Delsarte–Yudin and Cohn–Woo three-point bounds for 19 particles on the sphere S³ with the long-range repulsion −√r

N = 19 classical particles lie on the unit sphere in ℝ⁴, and r is the chord between two. The energy E sums −√r over all 171 pairs, and E₀ is its minimum.

Bounds are rounded outwards (lower ones down, upper ones up). The percentages that pairs and triples leave or close come from the printed bounds.

With t = x·y = 1 − r²/2, a pair has f(t) = −(2 − 2t)^(1/4). The zonal polynomials of S³ are P₁ = t, P₂ = (4t² − 1)/3, P₃ = 2t³ − t, P₄ = (16t⁴ − 12t² + 1)/5, P₅ = (16t⁵ − 16t³ + 3t)/3, … By the addition theorem, each structure factor S_k = 1 + (2/19) Σ_pairs P_k(t) is a sum of squares. For h = Σ c_k P_k,
E = 180.5 c₀ − 9.5 h(1) + Σ_pairs (f − h) + 9.5 Σ_(k≥1) c_k S_k,
so E₀ ≥ 180.5 c₀ − 9.5 h(1) if h ≤ f and c₁, c₂, … ≥ 0.

Where should h touch f? The uniform moments are ⟨t^j⟩ = 0, 1/4, 0, 1/8, 0, … If S₁ to S_m vanished, a particle's 18 partners would have Σ t^j = 19⟨t^j⟩ − 1 = −1, 15/4, −1, 11/8, −1, … up to j = m. Rule m, the Gauss or Radau quadrature for these sums, puts w partners at each root t of a polynomial. As f's derivatives are nonnegative, its Hermite interpolant there is an h ≤ f. Each has c_k ≥ 0, and proves E₀ ≥ 9.5 Σ w f. The last column is the rule's own 1 + Σ w P_(m+1)(t), which no real configuration can make negative. All entries are calculated from the unrounded t and w.
m | polynomial | t (w) | f(t) | lower bound | S_(m+1)
1 | 18t + 1 | −1/18 (18) | −1.205 | −206.13 | −4.9
2 | (t + 1)(68t − 11) | −1 (3.37), 0.162 (14.63) | −1.414, −1.138 | −203.42 | −4.6
3 | 56t² + 12t − 11 | −0.563 (7.98), 0.349 (10.02) | −1.330, −1.068 | −202.499 | −1.4
4 | (t + 1)(66t² + 2t − 11) | −1 (0.9), −0.424 (8.36), 0.393 (8.74) | −1.414, −1.299, −1.050 | −202.3904 | 0.38
At m = 5, 10t³ + 12t² − t − 2 has a root outside (−1, 1). Rule 4 has S₆ = 4.5, S₇ = −0.19, S₈ = 0.25, S₉ = 0.23, S₁₀ = 2.0. Imposing S_k ≥ 0 up to k = 18 gives −202.3897.

For an explicit h of degree 4, round the nodes to −1, −0.4, −0.4, 0.4, 0.4 (doubled where h is tangent). Calculated unrounded and shown to 6 decimals, f's divided differences are
order 0: −1.414214, −1.293569, −1.293569, −1.046635, −1.046635
order 1: 0.201075, 0.230994, 0.308667, 0.436098
order 2: 0.049866, 0.097091, 0.159289
order 3: 0.033732, 0.077748
order 4: 0.03144
h = −1.414214 + 0.201075(t + 1) + 0.049866(t + 1)(t + 0.4) + 0.033732(t + 1)(t + 0.4)² + 0.03144(t + 1)(t + 0.4)²(t − 0.4)
= −1.189807 + 0.296227t + 0.118129t² + 0.077748t³ + 0.03144t⁴
= −1.156345 + 0.335101 P₁ + 0.106282 P₂ + 0.038874 P₃ + 0.009825 P₄.
Here f − h = (t + 1)(t + 0.4)²(t − 0.4)² f⁽⁵⁾(ξ)/120 ≥ 0, h(1) = −0.66626 and E₀ ≥ −202.391.

Could real particles follow rule 4? Call its shells A, B, C. The polynomials ℓ_a = Σ ℓ_ak P_k that are 1 on shell a and 0 on the others are 0.1038 + 0.0377 P₁ + 0.934 P₂, 0.3045 − 1.2883 P₁ − 1.5927 P₂, 0.5917 + 1.2505 P₁ + 0.6588 P₂. Sums of their products would be uniform averages, so a pair in shell c, at t, would carry 19 Σ ℓ_ak ℓ_bk P_k(t)/n_k − ℓ_a(1)δ_bc − ℓ_b(1)δ_ac triangles with the other sides a and b, where n_k = 1, 4, 9 counts harmonics. The table uses the unrounded t and ℓ, and takes each triangle on one of its sides.
ab on c | Gram determinant | count
AA on A | −4 | −0.112
AB on A | −2.027 | 0.267
AC on A | −0.368 | −0.26
BB on A | −0.718 | −0.766
BC on A | −0.001 | 8.86
CC on A | −0.619 | 0.141
BB on B | 0.309 | 3.071
BC on B | 0.627 | 4.373
CC on B | 0.38 | 3.42
CC on C | 0.658 | 4.457
The count is negative for AA on A, AC on A and BB on A. The count is positive, although a negative determinant forbids the triangle, for AB on A, BC on A and CC on A.

For three distinct particles x, y, z let u = x·y, v = x·z, p = y·z − uv and q = (1 − u²)(1 − v²). The zonal polynomials of the azimuths about x become Q₀ = 1, Q₁ = p, Q₂ = (3p² − q)/2, Q₃ = (5p³ − 3pq)/2, Q₄ = (35p⁴ − 30p²q + 3q²)/8, Q₅ = (63p⁵ − 70p³q + 15pq²)/8, … Averaged over triples, M_k[i, j] = 17⟨u^i v^j Q_k⟩ + ⟨u^(i+j) (1 − u²)^k⟩ is positive semidefinite, by the same addition theorem, and the Gram determinant requires q ≥ p². A semidefinite program adds this up to total degree D, and interval arithmetic verifies its bound.
D | moments | nearest shells t (w) with w > 0.06, uncertified | lower bound | seconds
8 | 40 | −1 (0.8), −0.84 (0.4), −0.41 (8.2), 0.26 (0.1), 0.4 (8.6) | −202.3867 | 0.2
10 | 66 | …, −0.82 (0.3), −0.45 (6.2), −0.3 (2.2), 0.38 (5.7), 0.43 (2.9) | −202.3820 | 0.6
12 | 101 | …, −0.44 (4.5), −0.36 (3.6), 0.14 (0.3), 0.4 (8.3), 0.55 (0.1) | −202.3795 | 1.4
14 | 146 | …, −0.59 (0.8), −0.4 (7.4), −0.13 (0.3), 0.32 (0.8), 0.41 (7.8) | −202.3785 | 4.6
16 | 203 | …, −0.44 (6.3), −0.27 (1.5), 0.07 (0.8), 0.39 (4.1), 0.43 (4) | −202.3729 | 13

The best of 1000 numerical descents has, numerically, 10 kinds of site, with t from −0.997 to 0.491. Its verified energy gives −202.3729 ≤ E₀ ≤ −202.3544. Random positions average −196.756, so the correlation energy (the amount that the upper bound saves) is 5.598. Pairs alone leave 0.63% of the correlation energy. Triples close 8.5% of that at D = 8, 21.8% at D = 10, 28.9% at D = 12, 31.7% at D = 14 and 47.6% at D = 16, leaving 0.33%.

At D = 12 the gain over pairs (uncertified) falls to 16% without M₁, 39% without M₂, 23% without M₃ and 92% without M₄. It stays above 95% without any one of q ≥ p², M₀ and M₅. These tests don't cover the other constraints. At D = 16, S₁ to S₈ are 0, 0.00032, 0, 0.062, 0.60, 3.8, 0.27, 0.45 in the relaxed optimum (where 0 means under 10⁻⁴) and 0, 0.0014, 0.0098, 0.10, 0.69, 3.5, 0.30, 0.47 in the trial. On the trial, the certificate's slack comes from penalized triangles (38%), M₂ (28%), M₃ (11%), M₁ (7%), M₀ (7%) and smaller terms (9%). No pair's slack can exceed the gap, so interval bounds on it show that a ground state has every r ≥ 0.3.